One electron on the bare nuclei of C₄H₄O₂ (SMILES O=C/C=C\C=O)

The 10 nuclei of C₄H₄O₂ are fixed by this idealized Z-matrix, in bohr and degrees:
O1
C2 O1 2.3
C3 C2 2.8 O1 124
C4 C3 2.55 C2 127 O1 0
C5 C4 2.8 C3 127 C2 0
O6 C5 2.3 C4 120 C3 180
H7 C2 2.1 O1 122 C3 180
H8 C3 2.05 C2 114 O1 180
H9 C4 2.05 C3 120 C2 180
H10 C5 2.05 C4 118 C3 0
One nonrelativistic electron in ℝ³ has H = −½Δ − Σ Zᵢ/rᵢ in atomic units. We enclose the deepest levels of this ion, C₄H₄O₂⁴³⁺.

Bounds are rounded outwards (lower ones down, upper ones up). Percentages come from the printed numbers.

Near a nucleus Z, the other 9 attract by Φ + U₁ + U₂ + …, where the multipole Uₗ has the angular mean square (Mₗrˡ)²/(2l+1), so M₁ is the field. Its 1s level should be near e = −Z²/2 − Φ. Distances are shown rounded, but all sums use them unrounded.
O1: Φ = 6/2.3 + 6/4.51 + 6/5.62 + 6/5.61 + 8/7.85 + 1/3.85 + 1/6.20 + 1/7.66 + 1/4.32 ≈ 7.879, so e ≈ −39.879. The fields, 1.1 from C2, 0.30 from C3, 0.19 from C5, 0.19 from C4 and 5 more, combine to M₁ = 1.72; M₂ = 0.529 and M₃ = 0.220.
C2: Φ = 8/2.3 + 6/2.8 + 6/4.79 + 6/5.92 + 8/8.21 + 1/2.1 + 1/4.09 + 1/6.62 + 1/5.38 ≈ 9.920, so e ≈ −27.920. The fields, 1.5 from O1, 0.77 from C3, 0.26 from C4, 0.23 from H7 and 5 more, combine to M₁ = 1.44; M₂ = 0.700 and M₃ = 0.364.
C3: Φ = 8/4.51 + 6/2.8 + 6/2.55 + 6/4.79 + 8/6.81 + 1/4.13 + 1/2.05 + 1/3.99 + 1/5.30 ≈ 9.868, so e ≈ −27.868. The fields, 0.92 from C4, 0.77 from C2, 0.39 from O1, 0.26 from C5 and 5 more, combine to M₁ = 1.20; M₂ = 0.530 and M₃ = 0.247.
C4: Φ = 8/5.62 + 6/4.79 + 6/2.55 + 6/2.8 + 8/4.42 + 1/6.52 + 1/3.97 + 1/2.05 + 1/4.18 ≈ 10.112, so e ≈ −28.112. The fields, 0.92 from C3, 0.77 from C5, 0.41 from O6, 0.26 from C2 and 5 more, combine to M₁ = 1.04; M₂ = 0.573 and M₃ = 0.234.
C5: Φ = 8/5.61 + 6/5.92 + 6/4.79 + 6/2.8 + 8/2.3 + 1/7.98 + 1/6.60 + 1/4.07 + 1/2.05 ≈ 10.324, so e ≈ −28.324. The fields, 1.5 from O6, 0.77 from C4, 0.26 from C3, 0.25 from O1 and 5 more, combine to M₁ = 0.726; M₂ = 0.775 and M₃ = 0.362.
O6: Φ = 8/7.85 + 6/8.21 + 6/6.81 + 6/4.42 + 6/2.3 + 1/10.3 + 1/8.40 + 1/4.75 + 1/3.81 ≈ 7.287, so e ≈ −39.287. The fields, 1.1 from C5, 0.31 from C4, 0.13 from O1, 0.13 from C3 and 5 more, combine to M₁ = 1.84; M₂ = 0.589 and M₃ = 0.224.

Cutting space into disjoint balls and their exterior, with Neumann conditions, lowers every level. For a nucleus alone in a ball of radius d, the slopes of hydrogen's regular s and p solutions at Zd give floors, in units of Z²: O (d = 1) has its first two levels above −0.501×64 and −0.159×64; C (d = 0.9) has its first two levels above −0.504×36 and −0.183×36; H (d = 0.6) has no level under −2.557. In C5's ball the others attract by at most Σ Z/(distance − 0.9) ≈ 8/4.71 + 6/5.02 + 6/3.89 + 6/1.9 + 8/1.4 + 1/7.08 + 1/5.70 + 1/3.17 + 1/1.15, which rounds up to 14.9. The exterior's potential is harmonic, so it is lowest on some ball's surface. For each ball, here are that attraction, the floors under its first two levels, and the floor under the potential on its surface.
ball | others | first | second | surface
O1 | 11.1 | −43.2 | −21.3 | −19.1
C2 | 14.3 | −32.5 | −20.9 | −21.0
C3 | 13.7 | −31.9 | −20.3 | −20.4
C4 | 14.0 | −32.2 | −20.6 | −20.7
C5 | 14.9 | −33.1 | −21.5 | −21.6
O6 | 10.3 | −42.4 | −20.5 | −18.3
H10 (the worst H) | 13.5 | −16.1 | – | −15.2
So at most 6 levels lie under ρ = −21.6, set by C5's surface, and the ground energy is at least −43.2, against −968 for the united atom.

With that count, Temple's lower bound lies about σ²/(−21.6 − e) under the energy of a trial function with variance σ². A plain 1s has σ² ≈ M₁²/Z² + 9M₂²/2Z⁴ + 45M₃²/Z⁶. The factor 1 + Σ Uₗ(1/(lZ²) + r/((l+1)Z)), over l ≤ L, cancels those multipoles and gains about 9M₁²/4Z⁴ + 15M₂²/2Z⁶ + 525M₃²/8Z⁸.
O1: σ² ≈ 1.72²/64 + 0.529²/910 + 0.220²/5825 ≈ 0.047, and with every remainder bounded it is at most 0.047, costing 0.047/18.3 = 0.0026. Polarizing gains 0.0016 + 8.0×10⁻⁶ + 1.9×10⁻⁷, and leaves σ² ≤ 0.00043, 3.4×10⁻⁵, 2.2×10⁻⁵ for L = 1, 2, 3.
C2: σ² ≈ 1.44²/36 + 0.700²/288 + 0.364²/1037 ≈ 0.059, and with every remainder bounded it is at most 0.060, costing 0.060/6.32 = 0.0095. Polarizing gains 0.0036 + 7.9×10⁻⁵ + 5.2×10⁻⁶, and leaves σ² ≤ 0.0023, 0.00035, 0.00017 for L = 1, 2, 3.
C3: σ² ≈ 1.20²/36 + 0.530²/288 + 0.247²/1037 ≈ 0.041, and with every remainder bounded it is at most 0.042, costing 0.042/6.27 = 0.0067. Polarizing gains 0.0025 + 4.5×10⁻⁵ + 2.4×10⁻⁶, and leaves σ² ≤ 0.0012, 0.00015, 6.4×10⁻⁵ for L = 1, 2, 3.
C4: σ² ≈ 1.04²/36 + 0.573²/288 + 0.234²/1037 ≈ 0.031, and with every remainder bounded it is at most 0.032, costing 0.032/6.51 = 0.0049. Polarizing gains 0.0019 + 5.3×10⁻⁵ + 2.1×10⁻⁶, and leaves σ² ≤ 0.0013, 0.00012, 4.1×10⁻⁵ for L = 1, 2, 3.
C5: σ² ≈ 0.726²/36 + 0.775²/288 + 0.362²/1037 ≈ 0.017, and with every remainder bounded it is at most 0.018, costing 0.018/6.72 = 0.0027. Polarizing gains 0.00092 + 9.7×10⁻⁵ + 5.1×10⁻⁶, and leaves σ² ≤ 0.0024, 0.00022, 4.3×10⁻⁵ for L = 1, 2, 3.
O6: σ² ≈ 1.84²/64 + 0.589²/910 + 0.224²/5825 ≈ 0.053, and with every remainder bounded it is at most 0.054, costing 0.054/17.7 = 0.0031. Polarizing gains 0.0019 + 9.9×10⁻⁶ + 2.0×10⁻⁷, and leaves σ² ≤ 0.00056, 4.2×10⁻⁵, 3.0×10⁻⁵ for L = 1, 2, 3.

Lehmann's method treats the 6 functions together: if (H−λ)(H−ρ) is negative on the span of m of them, m levels lie between λ and ρ. Terms between sites are bounded by Cauchy–Schwarz. This and Ritz's upper bounds take 0.7 s of interval arithmetic. The table has each level's enclosure without polarization, its widths before rounding as L grows, and the best enclosure.
level | near | L=0 | widths at L=1, 2, 3 | best | width/Φ
1 | O1 | [−39.8812, −39.8786] | 2×10⁻⁵, 2×10⁻⁶, 1×10⁻⁶ | [−39.880247, −39.880245] | 3×10⁻⁵%
2 | O6 | [−39.2899, −39.2868] | 3×10⁻⁵, 2×10⁻⁶, 1×10⁻⁶ | [−39.288751, −39.288748] | 4×10⁻⁵%
3 | C5 | [−28.3266, −28.3240] | 0.0004, 3×10⁻⁵, 9×10⁻⁶ | [−28.325046, −28.325036] | 0.0001%
4 | C4 | [−28.1172, −28.1123] | 0.0002, 2×10⁻⁵, 1×10⁻⁵ | [−28.11424, −28.11422] | 0.0002%
5 | C2 | [−27.9293, −27.9197] | 0.0004, 6×10⁻⁵, 3×10⁻⁵ | [−27.92351, −27.92347] | 0.0004%
6 | C3 | [−27.8743, −27.8676] | 0.0002, 3×10⁻⁵, 2×10⁻⁵ | [−27.87020, −27.87017] | 0.0003%

The O levels spread over at least 0.591, from O1 up to O6. The C levels spread over at least 0.454, from C5 up to C3. To more digits C2's e is in [−27.9197982, −27.9197981], so level 5 lies between 0.00367 and 0.00372 below it. The balls' −43.2 was 8.3% too low.